Density-matrix conditions for a seven-site cluster with 12 bonds in the Hubbard model

The seven sites have one orbital each, and the 12 bonds are 1–2–3–4–5–6, 1–3, 1–4, 2–4, 2–6, 2–7, 4–6 and 5–7. The Hamiltonian is H = −t Σ hᵢⱼ + U Σ nᵢ↑nᵢ↓, where hᵢⱼ = Σσ (c†ᵢσ cⱼσ + h.c.) hops along a bond. Here t = 1 and U = 6, so energies are in units of t.

We bound E₀, the lowest energy of this finite lattice model with five electrons and any spin, by minimizing ⟨H⟩ under conditions that every two-electron density matrix obeys. The dual solutions are verified in interval arithmetic.

Bounds are rounded outwards (lower ones down, upper ones up). Gaps, gains and their percentages come from the printed numbers, and those marked ≤ are rounded up.

The one-electron levels are −3.689, −1.265, −0.291, 0.412, 1, 1.607 and 2.226, so five free electrons leave an open shell, with one in the orbital at −0.291. The best determinant found gives E₀ ≤ −6.282 and a Lanczos vector of spin 1/2 over 735 determinants gives E₀ ≤ −7.405, a correlation energy of 1.123.

Averaged over spin rotations and the symmetry (1↔3), the one- and two-electron density matrices have 437 distinct entries, which fix ⟨H⟩ and are tied by ⟨Σnᵢ⟩ = 5 and ⟨c†c(Σnᵢ − 5)⟩ = 0. Condition D asks for ⟨A†A⟩ ≥ 0 for every combination A of products cc, which gives blocks of 28 singlet and 21 triplet pairs. Alone, it lets all 10 electron pairs take the ground state of two electrons with the one-body terms divided by 4. That energy is at least −1.5676 for a singlet and −1.2385 for a triplet, so E₀ ≥ 10×(−1.5676) = −15.6760. This puts 4.51 electrons in one orbital.

Q does the same for c†c†, and G for c†c less a constant, with 49 charge and 49 spin operators. T1 and T2 ask for ⟨A†A + AA†⟩ ≥ 0 with A made of ccc or of c†cc, in which three-electron terms cancel; T2 has 343 spin-½ and 147 spin-3/2 operators. Symmetry splits the blocks further.

conditions | largest block | seconds | E₀ ≥ | gap/correlation energy
DQ | 22 | 0.1 | −8.737 | 119%
DG | 37 | 0.2 | −7.821 | 37%
DQG | 37 | 0.2 | −7.772 | 33%
DQG + T1 | 76 | 0.6 | −7.647 | 22%
DQG + T2 terms within a bond | 63 | 0.3 | −7.760 | 32%
DQG + T2 terms on any two sites | 99 | 0.5 | −7.729 | 29%
DQG + T1 + T2 | 234 | 7.2 | −7.503 | 8.7%
DQG at Sᶻ = ½, without the spin average | 73 | 2.8 | −7.636 | 21%

The optima found violate the missing conditions by these lowest eigenvalues, for A with a unit vector of coefficients over distinct products of spin orbitals.

optimum | Q (singlet, triplet) | G (charge, spin) | T1 (spin ½, 3/2) | T2 (spin ½, 3/2)
D | −1.3, −1.3 | −0.95, −6.8 | −1.4, −1.4 | −6.8, −6.8
DQ | imposed | −0.15, −0.27 | −0.099, −0.062 | −0.29, −0.31
DG | −0.041, ≥ 0 | imposed | −0.056, −0.011 | −0.088, −0.035
DQG | imposed | imposed | −0.035, −0.0092 | −0.052, −0.035
DQG + T1 | imposed | imposed | imposed | −0.021, −0.020

A most violated T2 operator at the DQG optimum has 4%, 63% and 33% of its weight on one, two and three sites. Of the 0.269 that T1 and T2 gain together, T1 alone brings 46% and T2 within bonds 4%. Taking one block out of DQG lowers its unrounded bound by 1.094 for D's singlets, 0.379 for G's spin block, 0.060 for G's charge block, 0.049 for Q's singlets and 0.019 for D's triplets, and by under 0.001 for Q's triplets. Some of the uncertified optimal moments compare with the symmetry-averaged trial state's as follows.

moment | DQ | DQG | all five | trial state
⟨n₁⟩ | 0.693 | 0.668 | 0.664 | 0.661
⟨n₂⟩ | 0.654 | 0.614 | 0.594 | 0.573
⟨n₄⟩ | 0.680 | 0.645 | 0.630 | 0.618
⟨n₅⟩ | 0.753 | 0.783 | 0.793 | 0.802
⟨n₆⟩ | 0.724 | 0.770 | 0.784 | 0.797
⟨n₁↑n₁↓⟩ | 0.009 | 0.025 | 0.031 | 0.033
⟨n₂↑n₂↓⟩ | 0.006 | 0.022 | 0.030 | 0.033
⟨n₄↑n₄↓⟩ | 0.007 | 0.025 | 0.036 | 0.040
⟨n₅↑n₅↓⟩ | 0.019 | 0.029 | 0.038 | 0.042
⟨n₆↑n₆↓⟩ | 0.012 | 0.025 | 0.035 | 0.040
⟨h₁₂⟩ | 0.812 | 0.814 | 0.850 | 0.882
⟨h₁₃⟩ | 1.179 | 1.073 | 1.092 | 1.106
⟨h₁₄⟩ | 0.636 | 0.631 | 0.602 | 0.589
⟨h₂₄⟩ | 0.705 | 0.734 | 0.730 | 0.743
⟨h₂₆⟩ | 0.319 | 0.367 | 0.331 | 0.295
⟨S₁·S₂⟩ | −0.173 | −0.114 | −0.112 | −0.113
⟨S₁·S₃⟩ | −0.414 | −0.239 | −0.246 | −0.249
⟨S₁·S₄⟩ | −0.116 | −0.067 | −0.052 | −0.044
⟨S₂·S₄⟩ | −0.139 | −0.098 | −0.082 | −0.081
natural occupation 2 | 1.876 | 1.678 | 1.685 | 1.714
natural occupation 3 | 0.814 | 0.919 | 0.963 | 0.990
natural occupation 4 | 0.124 | 0.252 | 0.240 | 0.225

As the electron number N varies, the first three rungs give these lower bounds.

N | best determinant | trial spin | E₀ ≤ | DQ | DG | DQG | last gap/correlation energy
2 | −6.36935 | 0 | −6.73603 | −6.73604 | −6.73604 | −6.73604 | ≤0.01%
3 | −7.060 | 1/2 | −7.617 | −8.007 | −7.692 | −7.681 | 11%
4 | −6.928 | 0 | −7.914 | −8.764 | −8.085 | −8.065 | 15%
5 | −6.282 | 1/2 | −7.405 | −8.737 | −7.821 | −7.772 | 33%
6 | −4.733 | 0 | −5.753 | −7.744 | −6.593 | −6.531 | 76%
7 | −2.819 | 1/2 | −3.410 | −5.451 | −4.340 | −4.200 | 134%